Quantum free energy of a crystal with the Heusler structure at T = 1/2

An infinite crystal has lattice vectors (0, 2, 2), (2, 0, 2) and (2, 2, 0), with A of mass 2 at (0, 0, 0), B of mass 1 at (1, 1, 1), (3, 3, 3) and C of mass 8 at (2, 2, 2). Each pair along a unit vector n has energy ½κ(n·(u − u′))² in its displacements, with κ = 4 at distance √3 and κ = 1 at distance 2. With ħ and Boltzmann's constant 1, bound W, the excess of the quantum over the classical free energy per mode.

Bounds are rounded outwards (lower ones down, upper ones up), and the gaps between them come from the printed numbers.

W is the mean of g = T ln(sinh y/y), y = √x, over the eigenvalues x = ω² of D, the matrix of force constants with each row divided by the mass of its site. As a sum of T ln(1 + x/ν²) over Matsubara frequencies ν, g(x) has derivatives of alternating sign. Since (a − b)² ≤ 2a² + 2b² for each spring, x is at most twice the highest ω² of one atom with the rest clamped, so x ≤ 76/3.

Site A has eight springs of 4 to mass 1 and six springs of 1 to mass 8, so its own block of D has eigenvalues 19/3, 19/3, 19/3 and it adds to tr D² 3×(19/3)² + 8×8 + 6×1/16 = 4433/24.
Each of the two sites B has four springs of 4 to mass 8, four springs of 4 to mass 2 and six springs of 1 to mass 1, so its own block of D has eigenvalues 38/3, 38/3, 38/3 and it adds to tr D² 3×(38/3)² + 4×2 + 4×8 + 6×1 = 1582/3.
Site C has eight springs of 4 to mass 1 and six springs of 1 to mass 2, so its own block of D has eigenvalues 19/12, 19/12, 19/12 and it adds to tr D² 3×(19/12)² + 8×2 + 6×1/16 = 1147/48.

For k = 0, 1, …, the moments mₖ = ⟨xᵏ⟩ begin 1, 133/16, 60637/576, 1143085/768, then about 21923.6, 330293. The means of (76/3 − x)xᵏ begin 817/48, 60659/576, 8145883/6912, then about 15782.3, 225105. These means, and the rules and series below, use the unrounded moments.

A Gauss, Radau or Lobatto rule replaces the spectrum by a few weighted nodes with the same moments up to order K, fixing none, one or both ends of x's range as nodes. The others are the roots of a polynomial that is orthogonal under the weight which vanishes at those ends. The rule integrates a Hermite interpolant of g, whose remainder has one sign, so rules with a node at 0 give lower bounds and the others upper bounds.
K = 1: Lobatto gives (43/64) g(0) + (21/64) g(76/3), so W ≥ 0.446.
   Gauss gives g(133/16), so W ≤ 0.564.
K = 2: Radau gives 0.3436 g(0) + 0.6564 g(12.66), so W ≥ 0.523.
   Radau gives 0.8890 g(6.187) + 0.1110 g(76/3) ≈ 0.3894 + 0.1512, so W ≤ 0.541.
K = 3: Lobatto gives 0.3004 g(0) + 0.66540 g(11.191) + 0.034188 g(76/3) ≈ 0 + 0.48020 + 0.04656, so W ≥ 0.5267.
   Gauss, from the roots of x² − 16.95412x + 35.65852, gives 0.51367 g(2.4602) + 0.48633 g(14.494) ≈ 0.09782 + 0.43200, so W ≤ 0.5299.
K = 4: Radau, from the roots of x² − 19.80960x + 71.82145, gives 0.1730 g(0) + 0.40164 g(4.7780) + 0.425334 g(15.0316) ≈ 0 + 0.14017 + 0.38884, so W ≥ 0.52901.
   Radau, from the roots of x² − 16.1132x + 30.4555, gives 0.48478 g(2.1869) + 0.508453 g(13.9263) + 0.0067691 g(76/3) ≈ 0.08268 + 0.43757 + 0.00922, so W ≤ 0.52947.

Gaps are relative to the last row's midpoint, W ≈ 0.529.
K | W ≥ | W ≤ | gap/W
5 | 0.52913 | 0.52925 | 0.023%
6 | 0.529202 | 0.529226 | 0.0045%
7 | 0.5292064 | 0.5292113 | 0.00093%
8 | 0.52921018 | 0.52921087 | 0.00013%
9 | 0.52921044 | 0.52921064 | 3.8×10⁻⁵%
These rules and 12 exact moments took 3 s. The Wigner–Kirkwood series begins with about 0.6927 − 0.2924 + 0.2625 − 0.2900 ≈ 0.3728. At K = 8, knowing only x ≤ 152/3 gives W ≤ 0.52921104, and having no ceiling W ≤ 0.52921128, which multiply the gap by 1.2 and 1.6.

Doubling the mass of every B changes the moments to 1, 247/48, 21709/576, 2187733/6912, 26231261/9216, …, and K = 9 then gives 0.35819944 ≤ W′ ≤ 0.35819946. The reduced isotopic partition-function ratio r per B has ln r = 6(W − W′)/T, so 2.0521317 ≤ ln r ≤ 2.0521344, where Bigeleisen and Mayer's first-order formula gives 3.17.